Bound states of a waveguide junction with three leads

· · · · · A · · ·
· · · · B C · · ·
· D E · · F G H ·
← I J · · K · L M
· · N O P Q R S ·
· ← T · U · ↓ · ·

The lettered columns are 5, 3, 3, 4, 5, 4, 3 and 5 wide, and the rows, from the top, 3, 5, 4, 5, 3 and 5 high. Each arrow continues its row or column to infinity. With hard walls, bound the eigenvalues λₙ of −∇² below the continuum.

Bounds are rounded outwards (lower ones down, upper ones up). Gaps and binding energies come from the printed numbers.

The leads are 4 and 5 wide, so the continuum's edge is π²/25 = 0.3947842. Hersch's method gives each shared border its own number p, and adds p∫ψ² over that border to the energy on one side and −p∫ψ² on the other, which changes nothing in total. Each piece then separates into intervals with these Robin coefficients at their ends (∞ at walls), and λ₁ is at least the lowest piece's level. The table gives each interval's two coefficients and its ground state, with rounded constants and coordinates measured within the piece, and adds up the exact levels, each rounded down.

piece | x ends: ground state | y ends: ground state | level ≥
A | (∞, ∞): sin(πx/5) | (−0.48, ∞): sinh(0.400(3−y)) | 0.394 − 0.161 = 0.233
B | (∞, −0.43): sinh(0.395x) | (∞, ∞): sin(πy/5) | −0.157 + 0.394 = 0.237
C | (0.43, ∞): sin(0.464(5−x)) | (−0.09, 0.48): sin(0.144(5−y) + 0.29) | 0.215 + 0.020 = 0.235
D | (∞, 0.23): sin(0.415x) | (−0.16, ∞): sin(0.251(4−y)) | 0.172 + 0.062 = 0.234
E | (−0.23, ∞): sin(0.312(3−x)) | (−0.03, ∞): sin(0.373(4−y)) | 0.097 + 0.138 = 0.235
F | (∞, 0.61): sin(0.492x) | (−0.09, 0.09): exp(−0.09y) | 0.242 − 0.009 = 0.233
G | (−0.61, 0.4): cosh(0.612(4−x) + 0.78) | (∞, ∞): sin(πy/4) | −0.375 + 0.616 = 0.241
H | (−0.4, ∞): sinh(0.263(3−x)) | (0.43, ∞): sin(0.557(4−y)) | −0.070 + 0.310 = 0.240
I | (0.4, 0.14): cos(0.283x − 0.96) | (∞, 0.16): sin(0.392y) | 0.080 + 0.153 = 0.233
J | (−0.14, ∞): sin(0.415(3−x)) | (0.64, 0.03): sin(0.260y + 0.39) | 0.172 + 0.067 = 0.239
K | (∞, ∞): sin(πx/5) | (−0.39, 0.09): cosh(0.399(5−y) + 0.23) | 0.394 − 0.160 = 0.234
L | (∞, 0.41): sin(0.700x) | (−0.43, −0.43): cosh(0.505y − 1.3) | 0.490 − 0.255 = 0.235
M | (−0.41, ∞): sinh(0.394(5−x)) | (∞, ∞): sin(πy/5) | −0.156 + 0.394 = 0.238
N | (∞, 0.92): sin(0.807x) | (0.5, −0.64): cosh(0.643y + 1.0) | 0.651 − 0.414 = 0.237
O | (−0.92, 0.57): cosh(0.922(3−x) + 0.72) | (∞, ∞): sin(πy/3) | −0.850 + 1.096 = 0.246
P | (−0.57, 0.49): cosh(0.571(4−x) + 1.3) | (0.62, ∞): sin(0.753(3−y)) | −0.326 + 0.567 = 0.241
Q | (−0.49, 0.57): sinh(0.489(5−x) + 1.3) | (∞, 0.39): sin(0.694y) | −0.240 + 0.481 = 0.241
R | (−0.57, 0.56): cosh(0.570(4−x) + 2.4) | (0.62, ∞): sin(0.753(3−y)) | −0.326 + 0.567 = 0.241
S | (−0.56, ∞): sinh(0.510(3−x)) | (∞, 0.43): sin(0.706y) | −0.260 + 0.498 = 0.238
T | (0.4, ∞): sin(0.697(3−x)) | (∞, −0.5): sinh(0.493y) | 0.486 − 0.243 = 0.243
U | (∞, ∞): sin(πx/4) | (∞, −0.62): sinh(0.617y) | 0.616 − 0.382 = 0.234

The leads at I and T, with p = −0.4, have π²/25 − 0.4² ≥ 0.234 and the lead at R, with p = −0.62, has π²/16 − 0.62² ≥ 0.232. So λ₁ ≥ 0.232.

Cutting off a lead 1.5 widths down with a Robin wall of coefficient κ leaves a tail that costs at least its threshold minus κ². So λₙ is at least the smaller of that and the cut region's n-th level, which finite elements bound by Lehmann–Goerisch. The same functions, with tails that decay at the rate κ, give upper bounds. Binding is the edge minus the upper bound.

n | widest lead's κ | lower | upper | binding/edge | gap/binding
1 | 0.3831 | 0.247971 | 0.247975 | 37.2% | 0.0027%
2 | 0.2863 | 0.312757 | 0.312766 | 20.8% | 0.011%

Neumann cuts at the arrows' tails (Robin ones in narrower leads) leave level 3 at or above 0.4134, so exactly two levels lie below the edge. The maps give the trial probabilities in percent (uncertified), with the sign of ψ, or ± where both signs matter.

n = 1, with 4% in the leads:
 ·  ·  ·  · <1  ·  ·  ·
 ·  ·  · <1 <1  ·  ·  ·
24  7  ·  · <1 <1 <1  ·
51 14  ·  · <1  · <1 <1
 · <1 <1 <1 <1 <1 <1  ·
 · <1  · <1  ·  ·  ·  ·

n = 2, with under 1% in the leads:
  ·   ·   ·   ·  +3   ·   ·   ·
  ·   ·   ·  +8 +53   ·   ·   ·
 <1  <1   ·   · +29  +2  <1   ·
 <1  <1   ·   ·  +5   ·  <1  <1
  ·  <1  <1  <1  <1  <1  <1   ·
  ·  <1   ·  <1   ·   ·   ·   ·